Temple's inequality by Wick ordering in two dimensions

(a) A particle in two dimensions has H = −∇² + V with V = x⁴ + x²y²/10 + y⁴/4 + x² + xy/2 (ħ²/2m = 1). E₀ is its lowest energy. Enclose E₀ from the mean and variance of H in a Gaussian.
(b) As in (a), with V = x⁴ + x²y²/10 + y⁴/4 + x² + xy/2 + y².
(c) As in (a), with V = x⁴ + x²y²/10 + y⁴/4 + x² + xy/2 + 4y².

Bounds are rounded outwards (lower ones down, upper ones up), and energy variances are rounded up. Gaps and percentages come from the rounded numbers as printed.

(a) The ground state is unchanged by every reversal of coordinates that keeps V; let E₁ be the next such level. With V₀ = x² + y²,
  V − V₀ = (x² − y²/5)² + (21/100)(y² − 50/21)² + (1/2)(xy + 1/2)² − 221/168
V₀'s first such excited state is the one that grows as x² times its Gaussian, at 1 + 1 + 2 + 2 = 6, so E₁ ≥ 6 − 221/168 > 23/5 = ρ. If E₁ ≥ ρ, then (H − E₀)(H − ρ) ≥ 0, so a state of mean energy η < ρ and variance σ² gives Temple's bounds η − σ²/(ρ − η) ≤ E₀ ≤ η.

If a Gaussian φ² gives x the variance α, the Wick powers :x²: = x² − α, :x³: = x³ − 3αx and :x⁴: = x⁴ − 6αx² + 3α² are orthogonal, with ⟨(:xⁿ:)²⟩ = n!αⁿ. Mixed powers are their products. In them, the constant term of Hφ/φ is η and the rest gives σ².

Take φ = e^(−x² − y²/2), with variances (1/4, 1/2). Then
  Hφ/φ = x⁴ + x²y²/10 + y⁴/4 − 3x² + xy/2 − y² + 3
    = :x⁴: + (1/10):x²y²: + (1/4):y⁴: − (29/20):x²: + (1/2):xy: − (9/40):y²: + 171/80
  σ² = (3/32) + (1/10)²(1/16) + (1/4)²(3/2) + (29/20)²(1/8) + (1/2)²(1/8) + (9/40)²(1/2) ≤ 0.508
with 52% of that from :x²:. So η = 171/80 and E₀ ≥ 171/80 − 0.508/(23/5 − 171/80) > 1.931.

Take φ = e^(−5x²/6 − y²/2), with variances (3/10, 1/2). Then
  Hφ/φ = x⁴ + x²y²/10 + y⁴/4 − 16x²/9 + xy/2 − y² + 8/3
    = :x⁴: + (1/10):x²y²: + (1/4):y⁴: + (13/180):x²: + (1/2):xy: − (11/50):y²: + 2527/1200
  σ² = (243/1250) + (1/10)²(9/100) + (1/4)²(3/2) + (13/180)²(9/50) + (1/2)²(3/20) + (11/50)²(1/2) ≤ 0.352
with 55% of that from :x⁴:. So η = 2527/1200 and E₀ ≥ 2527/1200 − 0.352/(23/5 − 2527/1200) > 1.964.

So 1.964 ≤ E₀ ≤ 2.106, a gap of 6.9% of the zero-point energy (2.07). Numerically (uncertified) E₀ ≈ 2.0692. On the same scale the lower bounds 1.931 and 1.964 miss it by 6.7% and 5.1%, and the upper bounds 2.138 and 2.106 by 3.3% and 1.8%.

(b) With V₀ = 9x²/4 + 9y²/4,
  V − V₀ = (x² − y²/20 − 5/8)² + (99/400)(y² − 175/66)² + (1/5)(xy + 5/4)² − 215/88
V₀'s first such excited state is the one that grows as x² times its Gaussian, at 3/2 + 3/2 + 3 + 3 = 9, so E₁ ≥ 9 − 215/88 > 13/2 = ρ.

Take φ = e^(−x² − y²/2), with variances (1/4, 1/2). Then
  Hφ/φ = x⁴ + x²y²/10 + y⁴/4 − 3x² + xy/2 + 3
    = :x⁴: + (1/10):x²y²: + (1/4):y⁴: − (29/20):x²: + (1/2):xy: + (31/40):y²: + 211/80
  σ² = (3/32) + (1/10)²(1/16) + (1/4)²(3/2) + (29/20)²(1/8) + (1/2)²(1/8) + (31/40)²(1/2) ≤ 0.783
with 38% of that from :y²:. So η = 211/80 and E₀ ≥ 211/80 − 0.783/(13/2 − 211/80) > 2.434.

Take φ = e^(−9x²/10 − 3y²/5), with variances (5/18, 5/12). Then
  Hφ/φ = x⁴ + x²y²/10 + y⁴/4 − 56x²/25 + xy/2 − 11y²/25 + 3
    = :x⁴: + (1/10):x²y²: + (1/4):y⁴: − (319/600):x²: + (1/2):xy: + (383/1800):y²: + 493/192
  σ² = (625/4374) + (1/10)²(625/11664) + (1/4)²(625/864) + (319/600)²(25/162) + (1/2)²(25/216) + (383/1800)²(25/72) ≤ 0.277
with 52% of that from :x⁴:. So η = 493/192 and E₀ ≥ 493/192 − 0.277/(13/2 − 493/192) > 2.497.

So 2.497 ≤ E₀ ≤ 2.568, a gap of 2.8% of the zero-point energy. Numerically (uncertified) E₀ ≈ 2.5412. On the same scale the lower bounds 2.434 and 2.497 miss it by 4.2% and 1.7%, and the upper bounds 2.638 and 2.568 by 3.8% and 1.1%.

(c) With V₀ = 4x² + 4y²,
  V − V₀ = (x² − y²/5 − 3/2)² + (21/100)(y² − 10/7)² + (1/2)(xy + 1/2)² − 157/56
V₀'s first such excited state is the one that grows as x² times its Gaussian, at 2 + 2 + 4 + 4 = 12, so E₁ ≥ 12 − 157/56 > 91/10 = ρ.

Take φ = e^(−x² − y²), with variances (1/4, 1/4). Then
  Hφ/φ = x⁴ + x²y²/10 + y⁴/4 − 3x² + xy/2 + 4
    = :x⁴: + (1/10):x²y²: + (1/4):y⁴: − (59/40):x²: + (1/2):xy: + (2/5):y²: + 1117/320
  σ² = (3/32) + (1/10)²(1/64) + (1/4)²(3/32) + (59/40)²(1/8) + (1/2)²(1/16) + (2/5)²(1/8) ≤ 0.408
with 67% of that from :x²:. So η = 1117/320 and E₀ ≥ 1117/320 − 0.408/(91/10 − 1117/320) > 3.417.

Take φ = e^(−5x²/6 − 13y²/12), with variances (3/10, 3/13). Then
  Hφ/φ = x⁴ + x²y²/10 + y⁴/4 − 16x²/9 + xy/2 − 25y²/36 + 23/6
    = :x⁴: + (1/10):x²y²: + (1/4):y⁴: + (53/1170):x²: + (1/2):xy: − (931/2925):y²: + 3505/1014
  σ² = (243/1250) + (1/10)²(81/4225) + (1/4)²(1944/28561) + (53/1170)²(9/50) + (1/2)²(9/130) + (931/2925)²(18/169) ≤ 0.228
with 85% of that from :x⁴:. So η = 3505/1014 and E₀ ≥ 3505/1014 − 0.228/(91/10 − 3505/1014) > 3.416.

So 3.417 ≤ E₀ ≤ 3.457, a gap of 1.2% of the zero-point energy. Numerically (uncertified) E₀ ≈ 3.4418. On the same scale the lower bounds 3.417 and 3.416 miss it by 0.72% and 0.75%, and the upper bounds 3.491 and 3.457 by 1.4% and 0.44%.